Local energies for the four-state quantum Potts model on a star with three arms

The bonds ⟨ij⟩ are 1–2, 1–3, 1–4. Each site has one of four colours. A bond with equal colours has energy J, and each change of one site's colour has amplitude −h. Enclose the lowest eigenvalue E₀ for
  (a) J = −1; h = 2
  (b) J = −3; h = 2

Bounds are rounded outwards (lower ones down, upper ones up). Percentages come from the rounded numbers as printed.

(a) No off-diagonal element is positive, so by Perron–Frobenius some ground state is nonnegative and has every symmetry. Up to the site permutations (2 3 4) and (2 3), and renaming the colours, the amplitudes (with their weights) are ψ₁ on AAAA (4), ψ₂ on AAAB (36), ψ₃ on AABB (36), ψ₄ on AABC (72), ψ₅ on ABBB (12), ψ₆ on ABBC (72), ψ₇ on ABCD (24). The weight w counts the configurations that share an amplitude. H is symmetric for the squared norm Σ wψ², and ⟨H⟩ = Σ wψ(Hψ)/Σ wψ². On the amplitudes, H acts as
  (Hψ)₁ = −3ψ₁ − 18ψ₂ − 6ψ₅
  (Hψ)₂ = −2ψ₁ − 6ψ₂ − 6ψ₃ − 8ψ₄ − 4ψ₆
  (Hψ)₃ = −6ψ₂ − ψ₃ − 8ψ₄ − 2ψ₅ − 8ψ₆
  (Hψ)₄ = −4ψ₂ − 4ψ₃ − 9ψ₄ − 4ψ₆ − 4ψ₇
  (Hψ)₅ = −2ψ₁ − 6ψ₃ − 4ψ₅ − 12ψ₆
  (Hψ)₆ = −2ψ₂ − 4ψ₃ − 4ψ₄ − 2ψ₅ − 8ψ₆ − 4ψ₇
  (Hψ)₇ = −12ψ₄ − 12ψ₆
The row sums are −27, −26, −25, −25, −24, −24, −24, so E₀ ≥ −27 (Gershgorin).

For any positive ψ, the lowest level is a weighted average of the entry-by-entry ratios Hψ/ψ, as the overlap of ψ with that nonnegative ground state shows. So the least ratio is a lower bound (Barta), while ⟨H⟩ is an upper bound. ψ = (17, 16, 15, 15, 14, 14, 14) gives Hψ = (−423, −396, −371, −371, −348, −348, −348), with ratios of about −24.88, −24.75, −24.73, −24.73, −24.86, −24.86, −24.86. The least gives E₀ ≥ −423/17 ≥ −24.8824, and ⟨H⟩ = (−28764 − 228096 − 200340 − 400680 − 58464 − 350784 − 116928)/(1156 + 9216 + 8100 + 16200 + 2352 + 14112 + 4704) ≤ −24.7861.

ψ = (90, 84, 79, 79, 74, 74, 74) gives Hψ = (−2226, −2086, −1955, −1955, −1838, −1836, −1836), with ratios of about −24.73, −24.83, −24.75, −24.75, −24.84, −24.81, −24.81. The least gives E₀ ≥ −919/37 ≥ −24.8379, and ⟨H⟩ = (−801360 − 6308064 − 5560020 − 11120040 − 1632144 − 9782208 − 3260736)/(32400 + 254016 + 224676 + 449352 + 65712 + 394272 + 131424) ≤ −24.7862.

Hence −24.8379 ≤ E₀ ≤ −24.7862, a gap of 0.24% of the trial energy's depth below the best unsymmetrized configuration (at −3). Numerically (uncertified) E₀ ≈ −24.7863, so the lower bound has over 99% of the slack.

(b) Now
  (Hψ)₁ = −9ψ₁ − 18ψ₂ − 6ψ₅
  (Hψ)₂ = −2ψ₁ − 10ψ₂ − 6ψ₃ − 8ψ₄ − 4ψ₆
  (Hψ)₃ = −6ψ₂ − 3ψ₃ − 8ψ₄ − 2ψ₅ − 8ψ₆
  (Hψ)₄ = −4ψ₂ − 4ψ₃ − 11ψ₄ − 4ψ₆ − 4ψ₇
  (Hψ)₅ = −2ψ₁ − 6ψ₃ − 4ψ₅ − 12ψ₆
  (Hψ)₆ = −2ψ₂ − 4ψ₃ − 4ψ₄ − 2ψ₅ − 8ψ₆ − 4ψ₇
  (Hψ)₇ = −12ψ₄ − 12ψ₆
The row sums are −33, −30, −27, −27, −24, −24, −24, so E₀ ≥ −33.

ψ = (6, 5, 4, 4, 3, 3, 3) gives Hψ = (−162, −130, −104, −104, −84, −84, −84), with ratios −27, −26, −26, −26, −28, −28, −28. The least gives E₀ ≥ −28, and ⟨H⟩ = (−3888 − 23400 − 14976 − 29952 − 3024 − 18144 − 6048)/(144 + 900 + 576 + 1152 + 108 + 648 + 216) = −1381/52 ≤ −26.5576.

ψ = (20, 16, 13, 13, 11, 11, 11) gives Hψ = (−534, −426, −349, −347, −294, −290, −288), with ratios of about −26.7, −26.625, −26.85, −26.69, −26.73, −26.36, −26.18. The least gives E₀ ≥ −349/13 ≥ −26.8462, and ⟨H⟩ = (−42720 − 245376 − 163332 − 324792 − 38808 − 229680 − 76032)/(1600 + 9216 + 6084 + 12168 + 1452 + 8712 + 2904) ≤ −26.5981.

ψ = (89, 71, 58, 58, 49, 48, 48) gives Hψ = (−2373, −1892, −1546, −1538, −1298, −1280, −1272), with ratios of about −26.66, −26.65, −26.66, −26.52, −26.49, −26.67, −26.5. The least gives E₀ ≥ −80/3 ≥ −26.6667, and ⟨H⟩ = (−844788 − 4835952 − 3228048 − 6422688 − 763224 − 4423680 − 1465344)/(31684 + 181476 + 121104 + 242208 + 28812 + 165888 + 55296) ≤ −26.5996.

Hence −26.6667 ≤ E₀ ≤ −26.5996, a gap of 0.38% of the trial energy's depth below the best unsymmetrized configuration (at −9). Numerically E₀ ≈ −26.5998, so the lower bound has over 99% of the slack.